Free energy of the spin-½ Heisenberg antiferromagnet in a field on the cubic net of linked octahedra with two types of bond at T = 5

The infinite cubic net of linked octahedra has sites A to F in each cell (x,y,z). With a bare letter meaning cell 0, the bonds of type 1 are the translates of A–B, A–C, A–D, A–E, B–C, B–D, B–F, C–E, C–F, D–E, D–F and E–F; those of type 2 are the translates of A–F(0,0,−1), B–E(0,−1,0) and C–D(−1,0,0). Each site has Pauli matrices σ = (X, Y, Z), and H is the sum of σᵢ·σⱼ over bonds of type 1, (1/2) σᵢ·σⱼ over bonds of type 2 and −Zᵢ over sites. Bound f = −T ln tr e^(−H/T) per site.

Bounds are rounded outwards (lower ones down, upper ones up). Gaps and their scale Δ come from the printed numbers, and Δ is rounded up.

Cover the lattice with copies of a tile of N sites. The product of their Gibbs states gives Nf ≤ −T ln tr e^(−H_tile/T) + ⟨cut bonds⟩ (Gibbs–Bogoliubov). For a lower bound, put bonds related by H's symmetries in one class, and divide each coupling in the tile by the share of its class that the tiles keep. H is then the mean of that tiling's symmetric images, and as f is concave in H, Nf is at least the scaled tile's free energy.

The tile 1 = A, 2 = B, 3 = C, 4 = D, 5 = E, 6 = F has these levels, with Sᶻ = ΣZᵢ/2.
total spin 0: −12, −8 (×3), 0
total spin 1: −8 (×3), −4 (×3), 0 (×3)
total spin 2: 0 (×2), 4 (×3)
total spin 3: 12
These are without the field, which adds −2 Sᶻ.
The trace is e^(12/5) + 3e^(2) + 6e^(8/5) + 6e^(6/5) + 5e^(4/5) + … ≈ 124.87, and the cut bonds add 0.0139, so f ≤ −4.0204. It lacks a class of bond, and so gives no lower bound.

These are the bounds from the tiles found to keep the most squared coupling, with times that leave out that search.
N | bonds kept | f ≥ | f ≤ | time
6 | 12 of 15 | – | −4.0204 | 0.03 s
12 | 25 of 30 | −4.2554 | −4.0259 | 4 s

Now order the sites by z, then y, then x, then letter. Give each a shield, a few earlier sites, and let h be its bonds to earlier sites plus its field. By strong subadditivity, f is at least the mean over sites of ⟨h⟩ − T[S(site and shield) − S(shield)]. Each term alone is at least −T ln λmax(R), where R is e^(−h/T) traced over the site.
A has the earlier neighbour F(0,0,−1), and R has eigenvalues 2.031, 2.114. Its shield then grows by D(−1,0,0), E(0,−1,0), F(0,1,−1).
B has the earlier neighbours A, E(0,−1,0), and R has eigenvalues 2.067, 2.129, 2.270, 2.392. Its shield then grows by D(−1,0,0), E(1,−1,0).
C has the earlier neighbours B, A, D(−1,0,0), and R has eigenvalues 2.031, 2.114, 2.158, 2.323, 2.365, 2.479, 2.634, 2.783. Its shield then grows by F(0,1,−1).
D has the earlier neighbours B, A, and R has eigenvalues 2.040, 2.241, 2.420, 2.604. Its shield then grows by C, E(1,−1,0).
E has the earlier neighbours D, C, A, and R has eigenvalues 2.093 (×2), 2.268 (×2), 2.489, 2.675, 2.865, 3.060. Its shield then grows by B.
F has the earlier neighbours E, D, C, B, and R spans 2.040 to 3.657.
So −(5/6) ln(2.114 × 2.392 × 2.783 × 2.604 × 3.060 × 3.657) gives f ≥ −5.02. The Markov entropy decomposition instead minimizes that mean over density matrices that agree wherever their images under H's symmetries overlap, with shields grown to k sites. Its gap to the best tiling's f ≤ −4.0259 is given relative to Δ = 0.598, the most that the best lower bound lets f lie below −T ln 2.
k | unknown averages | f ≥ | gap/Δ | time
1 | 52 | −4.1442 | 20% | 0.7 s
2 | 58 | −4.1296 | 17% | 0.4 s
3 | 82 | −4.0690 | 7.2% | 0.5 s
4 | 436 | −4.0631 | 6.2% | 5 s

These are some uncertified averages in the density matrices that attain those bounds, with a dash where none of them holds the sites.
average | k = 1 | k = 2 | k = 4
⟨XX⟩ on A, B | −0.170 | −0.171 | −0.155
⟨ZZ⟩ on A, B | −0.161 | −0.162 | −0.145
⟨XX⟩ on A, F(0,0,−1) | −0.147 | −0.120 | −0.107
⟨ZZ⟩ on A, F(0,0,−1) | −0.138 | −0.110 | −0.097
⟨Z⟩ on A | 0.089 | 0.090 | 0.091
⟨ZZ⟩ on A, D(−1,0,0) | 0.202 | 0.081 | 0.023
⟨ZZ⟩ on F(0,0,−1), D(−1,0,0) | – | −0.397 | 0.003
⟨ZZ⟩ on D, C | 0.336 | 0.336 | 0.104

With translations as the only lattice symmetry, k = 3 gives −4.0931. For comparison, the high-temperature series −T ln 2 − (59/16)T⁻¹ + (67/16)T⁻² − (685/384)T⁻³ is no bound. It is set beside the bounds on f here.
T | k = 3 ≥ | tiles ≤ | series
20 | −14.038 | −14.029 | −14.037
10 | −7.264 | −7.245 | −7.260
5 | −4.069 | −4.025 | −4.050
5/2 | −2.745 | −2.638 | −2.652
5/4 | −2.360 | −2.141 | −2.050